Closed-walk bounds for the Kitaev model on the simplex-decorated hyperhoneycomb lattice, K = (1, 2, 3, 3)

Spins 1/2, with their three Pauli matrices Γ, sit on the infinite hyperhoneycomb lattice with every site replaced by a fully connected group of sites, one for each of its bonds. Its 3D cell has twelve sites (A1 to A8, B1 to B4), and B4(0,0,−1) is B4 shifted by (0,0,−1) cells. Each cell's 18 bonds form four symmetry classes:
class 1, K₁ = 1: A1–B1, A2–B2, A3–B1, A4–B3, A5–B3, A6–B4, A7–B2, A8–B4 (making three-site paths)
class 2, K₂ = 2: A1–A3, A2–A7, A4–A5, A6–A8 (making dimers)
class 3, K₃ = 3: B1–B3, B2–B4(0,0,−1) (making dimers)
class 4, K₄ = 3: A1–A2, A3–A7(0,1,0), A4–A6, A5–A8(−1,0,0) (making dimers)
A site uses a different Γ for each of its bonds in H = Σ K ΓᵢΓⱼ. Bound the ground-state energy per site, e, without assuming a flux sector.

Bounds are rounded outwards (lower ones down, upper ones up). Gaps come from the printed bounds.

Kitaev's mapping turns H into free Majorana fermions with conserved bond signs uᵢⱼ = −uⱼᵢ = ±1. For the best signs, e = −⟨|ε|⟩/2, averaged over the eigenvalues ε of Mᵢⱼ = iKuᵢⱼ. Row sums show |ε| ≤ 6. The moments μₙ = ⟨εⁿ⟩ count closed walks, and odd loops cancel against their reverses. Let w₁ be the mean product of iu around these loops, from −1 (π flux) to 1:
w₁: A1–A2–B2–B4(0,0,−1)–A8(0,0,−1)–A5(1,0,−1)–A4(1,0,−1)–A6(1,0,−1)–B4(1,0,−1)–B2(1,0,0)–A2(1,0,0)–A1(1,0,0)–B1(1,0,0)–B3(1,0,0)–A5(1,0,0)–A8–A6–A4–B3–B1, four 20-site loops a cell
With ΣK² = 14 at A1 and 11 at B1,
  μ₂ = 13
  μ₄ = 249
  μ₆ = 5571
  μ₈ = 134433
  μ₁₀ = 3381993
  μ₁₂ = 87275151
  μ₁₄ = 2290763187
  μ₁₆ = 60862058721
  μ₁₈ = 1631924377497
  μ₂₀ = 44074892001069 + 3149280w₁

Cauchy–Schwarz gives e ≥ −√μ₂/2 ≥ −1.8028. An even polynomial that touches t = |ε| from above at 2 and 5 uses more:
  5900 + 2211t² − 68t⁴ + t⁶ − 6860t = (t − 2)²(t − 5)²(59 + 14t + t²) ≥ 0.
Averaging gives 6860⟨|ε|⟩ ≤ 23282 for any flux. So e ≥ −1663/980 > −1.6970.

For a trial sector, take u = 1 along each bond as listed, but −1 on A4–A6, repeated in every cell. Then w₁ = −1, and this sector has μ₄ = 249 and μ₆ = 5571. Hölder's inequality gives e ≤ −√(μ₂³/μ₄)/2 ≤ −1.4852, and polynomials under |ε| of degree 8, 12, 16, 20 and 32 give −1.6175, −1.6464, −1.6583, −1.6642 and −1.6694. An uncertified band sum is −1.6704.

Any even polynomial above |ε| on [0, 6] bounds e from below once every loop is given its worst flux. A linear program picks one of each degree, and Sturm's theorem checks it. The last two columns describe the uncertified optimum.
degree | loop types | e ≥ | relative gap to −1.6694 | touches at t | w₁
2 | 0 | −1.8028 | 8.0% | 3.6 | –
4 | 0 | −1.7343 | 3.9% | 3.1, 6.0 | –
6 | 0 | −1.6928 | 1.4% | 2.3, 4.9 | –
8 | 0 | −1.6860 | 0.99% | 2.2, 4.6, 6.0 | –
10 | 0 | −1.6772 | 0.47% | 1.7, 3.7, 5.1 | –
12 | 0 | −1.6753 | 0.35% | 1.6, 3.5, 5.0, 6.0 | –
14 | 0 | −1.6727 | 0.20% | 1.4, 3.0, 4.4, 5.2 | –
16 | 0 | −1.6722 | 0.17% | 1.3, 2.9, 4.3, 5.2, 6.0 | –
18 | 0 | −1.6714 | 0.12% | 1.2, 2.6, 3.7, 4.8, 5.3 | –
20 | 1 | −1.6712 | 0.11% | 1.2, 2.5, 3.6, 4.7, 5.3, 6.0 | −1

The best lower bound is the table's entry for degree 20, from a separate polynomial that isn't printed. So −1.6712 ≤ e ≤ −1.6694. The 0.0018 between the bounds is too wide for this energy argument to fix the sign of w₁.